⁶⁴Ni in the p3/2–f5/2–p1/2–g9/2 shell model with a quadrupole force, spin 0

⁶⁴Ni is modelled as eight neutrons outside an inert ⁵⁶Ni core, in the finite basis of the orbits 1p3/2, 0f5/2, 1p1/2 and 0g9/2 at ε = 0, 0.8, 1.1 and 3.5 MeV. They interact only through the force −0.05 MeV·(r₁r₂/b²)² P₂(cos θ₁₂) between distinct nucleons, for oscillator orbitals of length b. Bound E, the lowest of the 454 levels with spin I = 0 and either parity.

Bounds are rounded outwards (lower ones down, upper ones up). Gaps come from the printed numbers.

Some diagonal elements of the interaction V, in MeV:
p3/2–p3/2, J = 0, 2: −0.203, 0.121
p3/2–f5/2, J = 1…4: −0.150, −0.004, 0.154, −0.041
p3/2–p1/2, J = 1, 2: 0.203, 0.041
f5/2–f5/2, J = 0, 2, 4: −0.231, −0.023, 0.116
f5/2–p1/2, J = 2, 3: −0.028, 0.140
p1/2–p1/2, J = 0: 0
Between J = 0 pairs in p3/2, f5/2, p1/2, g9/2, V ≈ [−0.203, −0.049, −0.286, 0; −0.049, −0.231, −0.242, 0; −0.286, −0.242, 0, 0; 0, 0, 0, −0.367].

Average over all determinants of (p3/2)⁴ (f5/2)⁴. Pair counts times means of the unrounded V are 6·0.068 for p3/2–p3/2, 16·0.010 for p3/2–f5/2 and 6·0.046 for f5/2–f5/2. With Σε = 3.2, this centroid, taken without regard to spin, is 4.04.

H is the sum over 28 pairs of V + (ε₁ + ε₂)/7, whose lowest eigenvalues are at least −0.391 (J = 0⁺), −0.196 (J = 2⁺), −0.036 (J = 1⁺) and −0.024 (J = 0⁺). So E ≥ 28·(−0.391) ≥ −10.95. By Yang's bound one pair state holds at most 8·16/(2·22) = 32/11 pairs, so filling the multiplets gives E ≥ (32/11)·(−0.391) + (160/11)·(−0.196) + (96/11)·(−0.036) + (20/11)·(−0.024) ≥ −4.35.

Minimizing ⟨H⟩ over two-body density matrices that obey necessary conditions gives a lower bound. Coupled to good angular momentum, the matrix has 65 entries, with ⟨I²⟩ = 0. D, Q and G require ⟨O†O⟩ ≥ 0 for O = aa, a†a† and a†a, and T1 and T2 require ⟨O†O + OO†⟩ ≥ 0 for a†a†a† and a†a†a, in blocks labelled by the rank and parity of O. Where a row's optimum clearly violates a block not yet imposed, one is named.
conditions | blocks, largest size | E ≥ | gap | violated eigenvalue | time
D | 13, 6 | −6.454 | 2491% | G(1⁺): −6.6 | 50 ms
DQ | 26, 6 | −0.073 | 916% | G(1⁺): −3.0 | 80 ms
DG | 29, 9 | 3.401 | 58% | Q(2⁺): −0.13 | 0.1 s
DQG | 42, 9 | 3.586 | 12% | T2(1/2⁻): −0.021 | 0.2 s
+T1 | 63, 16 | 3.587 | 12% | T2(5/2⁻): −0.016 | 0.3 s
+T2 | 88, 50 | 3.621 | 3.5% | – | 2 s
From above, seniority 0 (20 states, 10 ms) gives 3.674 and diagonalization in the better parity sector (12,240 states, 1 s) gives 3.635. So 3.621 ≤ E ≤ 3.635 MeV, with the lower bound from the +T2 row, whose own certificate isn't printed. Gaps to that upper bound are shares of 0.405 MeV, the trial state's gain below the centroid.

In the trial state, the DQG certificate's squares make up its gap of 0.049 MeV (G 57%, Q 43%). Of its 16 G blocks, these matter most. Listed, from unrounded values, are the lowest eigenvalue at the DQ optimum, the MeV lost if the block is dropped, and its squares' value in the trial state.
block | eigenvalue | loss | value
(1⁺) | −3.00 | 0.17 | 0.004
(3⁺) | −3.00 | 0.14 | 0.01
(2⁺) | −3.00 | 0.044 | 0.01

The orbits' occupations (uncertified), and the number of pairs in the fullest J = 0 state:
optimum | p3/2 | f5/2 | p1/2 | g9/2 | pairs
DQ | 2.00 | 3.00 | 1.00 | 2.00 | 16.50
DQG | 3.89 | 3.94 | 0.17 | <0.001 | 1.27
+T1 | 3.88 | 3.94 | 0.18 | <0.001 | 1.26
+T2 | 3.92 | 3.94 | 0.14 | <0.001 | 1.31
seniority 0 | 3.97 | 3.93 | 0.10 | 0 | 1.38
diagonalization | 3.95 | 3.94 | 0.12 | 0 | 1.35

The lowest level of each of these spins, with the same H, has these two lower bounds and upper bound:
I | DQG | +T2 | E ≤
0 | 3.58 | 3.62 | 3.64
2 | 3.65 | 3.70 | 3.81
4 | 3.87 | 3.98 | 4.03
6 | 4.35 | 4.61 | 5.56
8 | 5.04 | 5.51 | 6.46
10 | 5.94 | 6.67 | 7.43
Above the I = 0 level, I = 2 lies at 0.06 to 0.19, I = 4 lies at 0.34 to 0.41 and I = 6 lies at 0.97 to 1.94 MeV, and I = 8 and 10 lie above it too.